Proving Temple's hypothesis for ¹A₁, ³A₁ and ³B₂ in LiH₂³⁺ (equilateral triangle, R = 1.25 bohr)

Two electrons move in the continuum around fixed nuclei: Li, H(1) and H(2) form an equilateral triangle of side R, where R = 1.25. In atomic units Ĥ = h₁ + h₂ + 1/r₁₂, with h = −∇²/2 − 3/r_Li − 1/r_H(1) − 1/r_H(2). Energies omit the nuclear repulsion, 1/1.25 + 2·3/1.25 = 5.6. The point group is C2v, with Li at (0, 0, 0.43), H(1) at (0, 0.63, −0.65) and H(2) at (0, −0.63, −0.65). In each of the sectors ¹A₁ (totally symmetric), ³A₁ and ³B₂ (transforming like y), the levels are E₀ ≤ E₁ ≤ …, with each multiplet counted once. How much repulsion must a bound on E₁ keep for Temple's inequality to bound E₀?

Bounds are rounded outwards (lower ones and ρ down, upper ones up). Gaps and widths come from the printed numbers, and the gaps are rounded up.

For a normalized ψ of K symmetrized correlated Gaussians, λ = ⟨Ĥ⟩ is an upper bound and r = (Ĥ − λ)ψ is the residual. If λ < ρ ≤ E₁, then (Ĥ − E₀)(Ĥ − ρ) ≥ 0, which gives Temple's E₀ ≥ λ − ‖r‖²/(ρ − λ). Even with half its kinetic energy, h is certified to stay above −11.1. So with T the electrons' kinetic energy and any s > 0, Ĥ + c ≥ (T + s)/2 for c = 22.2 + s/2. Dividing the product by Ĥ + c discounts the residual's short wavelengths, and gives the weighted bound E₀ ≥ λ − μ(ρ + c)/(ρ − λ) for a certified μ ≥ 2⟨r|(T + s)⁻¹|r⟩. Both norms are rounded up far enough to cover the rounding of λ.

The states of h below −0.59 are counted by the eigenvalues above 1 of its Birman–Schwinger kernel. Expanding that in 1950 Sturmians, with a bound on the rest, shows that eigenvalue number 31 is at most 0.943, so there are only 30: 13×a₁ + 7×b₂ + 7×b₁ + 3×a₂. Gaussian orbitals |i⟩ approximate those, and 5×a₁ + 2×b₂ + 2×b₁ + a₂ more, marked °, allow for correlation. Bounds on their residuals prove h ≥ Σ eᵢ|i⟩⟨i| − 0.59(1 − P), where P projects on all 40. These are the main ones used below, with their radius about the centre of charge, their mean inverse distance from each kind of centre (which shows where they sit) and their e:

orbital | √⟨r²⟩ | ⟨1/r_Li⟩ | ⟨1/r_H(1)⟩ | e
1a₁ | 0.690 | 2.96 | 0.84 | −6.138
2a₁ | 1.18 | 1.04 | 1.23 | −3.216
1b₂ | 1.36 | 0.88 | 0.96 | −2.649
3a₁ | 1.9 | 0.86 | 0.51 | −2.055
2b₂ | 2.1 | 0.63 | 0.66 | −1.512
4a₁ | 2.3 | 0.59 | 0.61 | −1.473
3b₂ | 3.1 | 0.44 | 0.44 | −1.228
7a₁ | 3.8 | 0.42 | 0.30 | −1.037
4b₂ | 4.2 | 0.33 | 0.35 | −0.826
8a₁ | 4.3 | 0.33 | 0.34 | −0.819
5b₂ | 3.7 | 0.33 | 0.33 | −0.800
13a₁ | 6.3 | 0.25 | 0.20 | −0.626
14a₁° | 2.3 | 1.46 | 0.74 | −0.270
8b₂° | 2.2 | 0.95 | 1.22 | −0.260
17a₁° | 2.4 | 1.88 | 0.70 | 0.149
18a₁° | 1.2 | 2.05 | 1.48 | 1.323

Without repulsion a configuration has its bare energy, the sum of its e. A state with an electron outside P is only known to lie above −6.138 − 0.59 = −6.728, a ceiling on every bound from these orbitals. Bazley's projection restores part of the repulsion: by Cauchy–Schwarz, 1/r₁₂ is at least the operator that is (Q r₁₂ Q)⁻¹ on a set Q of configurations and 0 elsewhere, so that replacement lowers every level. A bound is set either by an eigenvalue of the matrix inside Q or by something left outside. Q starts from the lowest two configurations. Each later step adds the lowest one outside if that holds the bound down, and otherwise the one that gains most at that step. The first few give a certificate: with their bare energies D on a diagonal and a rounded matrix M ≥ Q r₁₂ Q, completing squares in D + M⁻¹ − x leaves as many negative ones as there are eigenvalues below x. That is done with the exact M⁻¹ and shown rounded, without terms under 0.0005, and rounding M and x can leave it a little below the table's row for the same configurations. The conclusions use each table's last row, and not these short certificates. Each table also shows how far below λ the two bounds on E₀ fall with that ρ, rounded up.

¹A₁ has 18·19/2 (a₁⊗a₁) + 9·10/2 (b₂⊗b₂) + 9·10/2 (b₁⊗b₁) + 4·5/2 (a₂⊗a₂) = 271 configurations. With K = 256 (46 s), λ = −10.58086312, ‖r‖² = 0.278, s = 5, c = 24.7 and μ = 7.37×10⁻⁷.

added to Q | its bare energy | ρ set by | ρ | ρ − λ | Temple gap | weighted gap
nothing |  | 1a₁ 2a₁ | −9.354 | 1.22686312 | 0.227 | 0.00000922
(1a₁)² | −6.138 − 6.138 = −12.276 | 1a₁ 2a₁ | −9.354 | 1.22686312 | 0.227 | 0.00000922
1a₁ 2a₁ | −6.138 − 3.216 = −9.354 | Q's matrix | −8.555 | 2.02586312 | 0.138 | 0.00000588
1a₁ 4a₁ | −6.138 − 1.473 = −7.611 | Q's matrix | −8.535 | 2.04586312 | 0.136 | 0.00000583
1a₁ 14a₁° | −6.138 − 0.270 = −6.408 | Q's matrix | −8.522 | 2.05886312 | 0.136 | 0.00000580
1a₁ 8a₁ | −6.138 − 0.819 = −6.957 | Q's matrix | −8.509 | 2.07186312 | 0.135 | 0.00000576
1a₁ 18a₁° | −6.138 + 1.323 = −4.815 | Q's matrix | −8.495 | 2.08586312 | 0.134 | 0.00000573
all 271 |  | Q's matrix | −8.428 | 2.15286312 | 0.130 | 0.00000558

Dropping the repulsion already gives ρ > λ. For the first three, with x = −8.537:

rows of M | rows of M⁻¹, to four decimals | diagonal of D + M⁻¹ − x
0.740  −0.172  −0.036 | 1.3987  0.1939  0.0469 | −2.3403
−0.172  1.315  −0.308 | 0.1939  0.8115  0.1095 | −0.0055
−0.036  −0.308  2.346 | 0.0469  0.1095  0.4414 | 1.3674

The quadratic form is about −2.340(v₁ − 0.083v₂ − 0.020v₃)² + 1.368(v₃ + 0.083v₂)² + 0.0011v₂². Outside Q nothing is below 1a₁ 3a₁ at −8.193, so E₁ ≥ −8.537, against the table's −8.535.

³A₁ has 18·17/2 (a₁⊗a₁) + 9·8/2 (b₂⊗b₂) + 9·8/2 (b₁⊗b₁) + 4·3/2 (a₂⊗a₂) = 231 configurations. With K = 256 (43 s), λ = −8.5900659, ‖r‖² = 0.261, s = 5, c = 24.7 and μ = 3.08×10⁻⁶.

added to Q | its bare energy | ρ set by | ρ | ρ − λ | Temple gap | weighted gap
nothing |  | 1a₁ 3a₁ | −8.193 | 0.3970659 | 0.658 | 0.0001281
1a₁ 2a₁ | −6.138 − 3.216 = −9.354 | 1a₁ 3a₁ | −8.193 | 0.3970659 | 0.658 | 0.0001281
1a₁ 3a₁ | −6.138 − 2.055 = −8.193 | Q's matrix | −7.623 | 0.9670659 | 0.270 | 0.0000544
1a₁ 7a₁ | −6.138 − 1.037 = −7.175 | 1a₁ 4a₁ | −7.611 | 0.9790659 | 0.267 | 0.0000538
1a₁ 4a₁ | −6.138 − 1.473 = −7.611 | Q's matrix | −7.609 | 0.9810659 | 0.267 | 0.0000537
1a₁ 17a₁° | −6.138 + 0.149 = −5.989 | Q's matrix | −7.599 | 0.9910659 | 0.264 | 0.0000532
1a₁ 13a₁ | −6.138 − 0.626 = −6.764 | Q's matrix | −7.591 | 0.9990659 | 0.262 | 0.0000528
all 231 |  | Q's matrix | −7.571 | 1.0190659 | 0.257 | 0.0000518

Dropping the repulsion already gives ρ > λ. For the first three, with x = −7.61:

rows of M | rows of M⁻¹, to four decimals | diagonal of D + M⁻¹ − x
1.461  −0.091  −0.024 | 0.6870  0.0382  0.0100 | −1.0570
−0.091  1.762  −0.478 | 0.0382  0.5917  0.0818 | 0.0087
−0.024  −0.478  3.469 | 0.0100  0.0818  0.2996 | 0.7346

The quadratic form is about −1.057(v₁ − 0.036v₂ − 0.009v₃)² + 0.735(v₃ + 0.112v₂)² + 0.0009v₂². Outside Q nothing is below 1a₁ 4a₁ at −7.611, so E₁ ≥ −7.611.

³B₂ has 18·9 (a₁⊗b₂) + 9·4 (b₁⊗a₂) = 198 configurations. With K = 256 (44 s), λ = −8.0390658, ‖r‖² = 0.247, s = 5, c = 24.7 and μ = 4.35×10⁻⁶.

added to Q | its bare energy | ρ set by | ρ | ρ − λ | Temple gap | weighted gap
nothing |  | 1a₁ 2b₂ | −7.650 | 0.3890658 | 0.635 | 0.0001907
1a₁ 1b₂ | −6.138 − 2.649 = −8.787 | 1a₁ 2b₂ | −7.650 | 0.3890658 | 0.635 | 0.0001907
1a₁ 2b₂ | −6.138 − 1.512 = −7.650 | 1a₁ 3b₂ | −7.366 | 0.6730658 | 0.367 | 0.0001121
1a₁ 3b₂ | −6.138 − 1.228 = −7.366 | Q's matrix | −7.146 | 0.8930658 | 0.277 | 0.0000856
1a₁ 4b₂ | −6.138 − 0.826 = −6.964 | Q's matrix | −7.138 | 0.9010658 | 0.275 | 0.0000848
1a₁ 8b₂° | −6.138 − 0.260 = −6.398 | Q's matrix | −7.128 | 0.9110658 | 0.272 | 0.0000839
1a₁ 5b₂ | −6.138 − 0.800 = −6.938 | Q's matrix | −7.126 | 0.9130658 | 0.271 | 0.0000838
all 198 |  | Q's matrix | −7.117 | 0.9220658 | 0.268 | 0.0000830

Dropping the repulsion already gives ρ > λ. For the first three, with x = −7.147:

rows of M | rows of M⁻¹, to four decimals | diagonal of D + M⁻¹ − x
1.494  −0.126  −0.349 | 0.6917  0.0419  0.0806 | −0.9483
−0.126  2.002  0.040 | 0.0419  0.5022  −0.0018 | −0.0008
−0.349  0.040  2.974 | 0.0806  −0.0018  0.3457 | 0.1267

The quadratic form is about −0.948(v₁ − 0.044v₂ − 0.085v₃)² + 0.134(v₃ + 0.013v₂)² + 0.0010v₂². Outside Q nothing is below 1a₁ 4b₂ at −6.964, so E₁ ≥ −7.147, against the table's −7.146.

Below, E₀ is enclosed by λ and the smallest gap. Separate Ritz calculations bound E₁ from above. The width of E₀'s enclosure is given relative to the ionization energy (the ion's ground energy, from a separate trial function, less this level's upper bound: −6.136 + 10.580 = 4.444 for ¹A₁, −6.136 + 8.590 = 2.454 for ³A₁, −6.136 + 8.039 = 1.903 for ³B₂).

sector | leading configurations of E₀ → E₁ (uncertified) | E₀ | width | E₁ | E₁ − E₀
¹A₁ | (1a₁)² (96%) → 1a₁ 2a₁ (94%) | [−10.58086870, −10.58086312] | 0.00013% | [−8.428, −8.366] | [2.152, 2.215]
³A₁ | 1a₁ 2a₁ (98%) → 1a₁ 3a₁ (95%) | [−8.5901177, −8.5900659] | 0.0021% | [−7.571, −7.557] | [1.019, 1.034]
³B₂ | 1a₁ 1b₂ (97%) → 1a₁ 2b₂ (91%) | [−8.0391488, −8.0390658] | 0.0044% | [−7.117, −7.094] | [0.922, 0.946]

The second Ritz value of ψ's Gaussians, −7.079 in ³B₂, is above E₁ and would be a false ρ. The lowest triplet is ³A₁, as the same methods give ³B₂ ≥ −8.0391488, ³B₁ ≥ −7.786 and ³A₂ ≥ −6.999.